Testing ten moments of five fermion modes

The c are fermion operators, and n = c†c. Does any state have these means?
  (a) ⟨n₁n₄⟩ = 0.42, ⟨n₂n₄⟩ = 0.48, ⟨n₂n₅⟩ = 0.28, ⟨n₃n₅⟩ = 0.22, ⟨n₂c†₄c₅⟩ = 0.28, ⟨n₄c†₁c₂⟩ = −0.04, ⟨n₅c†₂c₃⟩ = 0.22, ⟨c†₁c†₄c₅c₂⟩ = −0.04, ⟨c†₁c†₄c₅c₃⟩ = 0.28, ⟨c†₂c†₄c₅c₃⟩ = 0.24
  (b) ⟨n₁n₄⟩ = 0.1, ⟨n₂n₄⟩ = 0.22, ⟨n₂n₅⟩ = 0.62, ⟨n₃n₅⟩ = 0.02, ⟨n₂c†₄c₅⟩ = −0.12, ⟨n₄c†₁c₂⟩ = 0, ⟨n₅c†₂c₃⟩ = 0.08, ⟨c†₁c†₄c₅c₂⟩ = −0.2, ⟨c†₁c†₄c₅c₃⟩ = 0, ⟨c†₂c†₄c₅c₃⟩ = 0.02
  (c) ⟨n₁n₄⟩ = 0.24, ⟨n₂n₄⟩ = 0.5, ⟨n₂n₅⟩ = 0.24, ⟨n₃n₅⟩ = 0.66, ⟨n₂c†₄c₅⟩ = −0.1, ⟨n₄c†₁c₂⟩ = −0.1, ⟨n₅c†₂c₃⟩ = −0.08, ⟨c†₁c†₄c₅c₂⟩ = −0.14, ⟨c†₁c†₄c₅c₃⟩ = −0.12, ⟨c†₂c†₄c₅c₃⟩ = −0.3
  (d) ⟨n₁n₄⟩ = 0.2, ⟨n₂n₄⟩ = 0.2, ⟨n₂n₅⟩ = 0.05, ⟨n₃n₅⟩ = 0.2, ⟨n₂c†₄c₅⟩ = −0.1, ⟨n₄c†₁c₂⟩ = −0.2, ⟨n₅c†₂c₃⟩ = 0, ⟨c†₁c†₄c₅c₂⟩ = 0.1, ⟨c†₁c†₄c₅c₃⟩ = 0.2, ⟨c†₂c†₄c₅c₃⟩ = −0.2

(a) For A = x₁·c₄c₁ + x₂·c₄c₂ + x₃·c₅c₂ + x₄·c₅c₃ with real x, every state has ⟨A†A⟩ = xᵀMx ≥ 0 (the D condition). Here Mᵢⱼ is the real part of ⟨Oᵢ†Oⱼ⟩, for the operators O in A. The given means are real, so the adjoint of each operator has the same mean:
  M₁₁ = ⟨n₁n₄⟩; M₁₂ = ⟨n₄c†₁c₂⟩; M₁₃ = ⟨c†₁c†₄c₅c₂⟩; M₁₄ = ⟨c†₁c†₄c₅c₃⟩
  M₂₂ = ⟨n₂n₄⟩; M₂₃ = ⟨n₂c†₄c₅⟩; M₂₄ = ⟨c†₂c†₄c₅c₃⟩
  M₃₃ = ⟨n₂n₅⟩; M₃₄ = ⟨n₅c†₂c₃⟩
  M₄₄ = ⟨n₃n₅⟩
With the given numbers, M = [[0.42, −0.04, −0.04, 0.28], [−0.04, 0.48, 0.28, 0.24], [−0.04, 0.28, 0.28, 0.22], [0.28, 0.24, 0.22, 0.22]]. No principal 2 × 2 minor is negative. Completing squares,
  50xᵀMx = (1/11)(14x₁ + 12x₂ + 11x₃ + 11x₄)² + (1/3)(−16x₁ + 2x₂ + 3x₃)² + (1/2607)(−109x₁ + 158x₂)² − (6850/79)x₁².

The squared forms are independent, so a negative coefficient makes xᵀMx negative for some x, and no state has these means. For example, A = c₄c₁ + c₅c₂ − 2c₅c₃ demands ⟨n₁n₄⟩ + ⟨n₂n₅⟩ + 4⟨n₃n₅⟩ − 4⟨n₅c†₂c₃⟩ + 2⟨c†₁c†₄c₅c₂⟩ − 4⟨c†₁c†₄c₅c₃⟩ ≥ 0, but 0.42 + 0.28 + 4·0.22 − 4·0.22 + 2·(−0.04) − 4·0.28 = −0.5.

(b) With the given numbers, M = [[0.1, 0, −0.2, 0], [0, 0.22, −0.12, 0.02], [−0.2, −0.12, 0.62, 0.08], [0, 0.02, 0.08, 0.02]]. Completing squares,
  50xᵀMx = 5(x₁ − 2x₃)² + (x₂ + 4x₃ + x₄)² + 10(x₂ − x₃)² − 15x₃².

No state has these means: A = c₄c₁ + c₄c₂ + c₅c₂ − 2c₅c₃ demands ⟨n₁n₄⟩ + ⟨n₂n₄⟩ + ⟨n₂n₅⟩ + 4⟨n₃n₅⟩ + 2⟨n₂c†₄c₅⟩ + 2⟨n₄c†₁c₂⟩ − 4⟨n₅c†₂c₃⟩ + 2⟨c†₁c†₄c₅c₂⟩ − 4⟨c†₁c†₄c₅c₃⟩ − 4⟨c†₂c†₄c₅c₃⟩ ≥ 0, but 0.1 + 0.22 + 0.62 + 4·0.02 + 2·(−0.12) − 4·0.08 + 2·(−0.2) − 4·0.02 = −0.02.

(c) With the given numbers, M = [[0.24, −0.1, −0.14, −0.12], [−0.1, 0.5, −0.1, −0.3], [−0.14, −0.1, 0.24, −0.08], [−0.12, −0.3, −0.08, 0.66]]. Completing squares,
  50xᵀMx = (−x₁ + 5x₂ − x₃ − 3x₄)² + (1/11)(11x₁ − 8x₃ − 9x₄)² + (1/627)(57x₃ − 149x₄)² − (1070/57)x₄².

No state has these means: A = c₄c₁ + c₄c₂ + c₅c₂ + c₅c₃ demands ⟨n₁n₄⟩ + ⟨n₂n₄⟩ + ⟨n₂n₅⟩ + ⟨n₃n₅⟩ + 2⟨n₂c†₄c₅⟩ + 2⟨n₄c†₁c₂⟩ + 2⟨n₅c†₂c₃⟩ + 2⟨c†₁c†₄c₅c₂⟩ + 2⟨c†₁c†₄c₅c₃⟩ + 2⟨c†₂c†₄c₅c₃⟩ ≥ 0, but 0.24 + 0.5 + 0.24 + 0.66 + 2·(−0.1) + 2·(−0.1) + 2·(−0.08) + 2·(−0.14) + 2·(−0.12) + 2·(−0.3) = −0.04.

(d) With the given numbers, M = [[0.2, −0.2, 0.1, 0.2], [−0.2, 0.2, −0.1, −0.2], [0.1, −0.1, 0.05, 0], [0.2, −0.2, 0, 0.2]]. Completing squares,
  20xᵀMx = (2x₁ − 2x₂ + x₃)² + 4(x₁ − x₂ + x₄)² − 4(x₁ − x₂)².

No state has these means: A = c₄c₁ − c₄c₂ − c₅c₂ − c₅c₃ demands ⟨n₁n₄⟩ + ⟨n₂n₄⟩ + ⟨n₂n₅⟩ + ⟨n₃n₅⟩ + 2⟨n₂c†₄c₅⟩ − 2⟨n₄c†₁c₂⟩ + 2⟨n₅c†₂c₃⟩ − 2⟨c†₁c†₄c₅c₂⟩ − 2⟨c†₁c†₄c₅c₃⟩ + 2⟨c†₂c†₄c₅c₃⟩ ≥ 0, but 0.2 + 0.2 + 0.05 + 0.2 + 2·(−0.1) − 2·(−0.2) − 2·0.1 − 2·0.2 + 2·(−0.2) = −0.15.